A one-dimensional mixture of one Bose gas and two Fermi gases with contact repulsion

Spinless particles fill an infinite line, with ħ = 1, total density 1 and pair potentials λc δ(x − x′). We bound the ground-state energy per particle, E, at λ = 0.05, 0.1, 0.5 and 2.

Species | Density | Mass | c with A | c with B | c with C
A (boson) | 0.8 | 1 | 3 | 2 | 2
B (fermion) | 0.1 | 1 | 2 | – | 2
C (fermion) | 0.1 | 1 | 2 | 2 | –

Bounds on E and e(γ) are rounded outwards (lower ones down, upper ones up). Gaps come from the printed numbers.

A Lieb–Liniger gas of density n, inverse mass μ and coupling g has the energy density μn³e(γ)/2, with γ = g/(μn). Here e rises from γ at weak coupling to π²/3, and is enclosed from its integral equation, at the unrounded γ. The lowest state of any symmetry is bosonic, so this is a lower bound for any set of species that share μ and g. Split H into such pieces, where the μ's of those that hold a species add to at most its 1/mass, and the g's of those that hold a pair to at most its λc. The pieces' energies add to a lower bound. Like fermions never meet, so their coupling counts as ∞.

λ | Piece | n | μ | g | γ | e(γ) ≥ | Energy
0.05 | ABC | 1 | 0.61 | 0.1 | 0.164 | 0.13750 | 0.041938
0.05 | A | 0.8 | 0.39 | 0.05 | 0.160 | 0.13468 | 0.013446
0.05 | B | 0.1 | 0.39 | ∞ | ∞ | 3.2898 | 0.000642
0.05 | C | 0.1 | 0.39 | ∞ | ∞ | 3.2898 | 0.000642
So E ≥ 0.05666.
0.1 | ABC | 1 | 0.68 | 0.2 | 0.294 | 0.2319 | 0.07885
0.1 | A | 0.8 | 0.32 | 0.1 | 0.391 | 0.2968 | 0.02431
0.1 | B | 0.1 | 0.32 | ∞ | ∞ | 3.289 | 0.00053
0.1 | C | 0.1 | 0.32 | ∞ | ∞ | 3.289 | 0.00053
So E ≥ 0.1042.
0.5 | ABC | 1 | 0.73 | 1 | 1.37 | 0.8080 | 0.2949
0.5 | A | 0.8 | 0.27 | 0.5 | 2.31 | 1.154 | 0.0798
0.5 | B | 0.1 | 0.27 | ∞ | ∞ | 3.289 | 0.0004
0.5 | C | 0.1 | 0.27 | ∞ | ∞ | 3.289 | 0.0004
So E ≥ 0.375.
2 | ABC | 1 | 0.81 | 4 | 4.94 | 1.7585 | 0.7122
2 | A | 0.8 | 0.19 | 2 | 13.2 | 2.4933 | 0.1213
2 | B | 0.1 | 0.19 | ∞ | ∞ | 3.2898 | 0.0003
2 | C | 0.1 | 0.19 | ∞ | ∞ | 3.2898 | 0.0003
So E ≥ 0.834.

From above, a group of species shares one Lieb–Liniger wavefunction, with μ averaged over its particles and g over its pairs. Groups that overlap are independent, and add the mean field λc n n′ for each two of their species. Separate domains divide the line; n is then the density inside one, and its energy is weighted by its share.

λ | Group | Domain (share) | n | μ | g | γ | e(γ) ≤ | Energy
0.05 | A | 1 (1) | 0.8 | 1 | 0.15 | 0.188 | 0.15532 | 0.039762
0.05 | B | 1 (1) | 0.1 | 1 | ∞ | ∞ | 3.2899 | 0.001645
0.05 | C | 1 (1) | 0.1 | 1 | ∞ | ∞ | 3.2899 | 0.001645
Mean field adds 0.017000, so E ≤ 0.06006.
0.1 | A | 1 (1) | 0.8 | 1 | 0.3 | 0.375 | 0.2866 | 0.07337
0.1 | B | 1 (1) | 0.1 | 1 | ∞ | ∞ | 3.290 | 0.00165
0.1 | C | 1 (1) | 0.1 | 1 | ∞ | ∞ | 3.290 | 0.00165
Mean field adds 0.03400, so E ≤ 0.1107.
0.5 | A | 1 (1) | 0.8 | 1 | 1.5 | 1.88 | 1.007 | 0.2578
0.5 | BC | 1 (1) | 0.2 | 1 | ∞ | ∞ | 3.290 | 0.0132
Mean field adds 0.1600, so E ≤ 0.431.
2 | A | 1 (0.79) | 80/79 | 1 | 6 | 5.93 | 1.9086 | 0.7829
2 | B | 2 (0.21) | 10/21 | 1 | ∞ | ∞ | 3.2899 | 0.0373
2 | C | 2 (0.21) | 10/21 | 1 | ∞ | ∞ | 3.2899 | 0.0373
Mean field adds 0.1905, so E ≤ 1.048.

Method | λ = 0.05 | λ = 0.1 | λ = 0.5 | λ = 2
E ≥, pieces of one species (0.02 s per λ) | 0.04304 | 0.0766 | 0.260 | 0.539
E ≥, pieces of up to two species (0.05 s) | 0.05290 | 0.0967 | 0.342 | 0.736
E ≥, pieces of up to three species (0.06 s) | 0.05666 | 0.1042 | 0.375 | 0.834
E ≤, all independent | 0.06006 | 0.1107 | 0.431 | 1.221
E ≤, one group | 1.64494 | 1.6450 | 1.645 | 1.645
E ≤, all apart | 0.13652 | 0.2084 | 0.554 | 1.061
E ≤, best grouping | 0.06006 | 0.1107 | 0.431 | 1.048
best gap/upper bound | 5.7% | 5.9% | 13% | 20%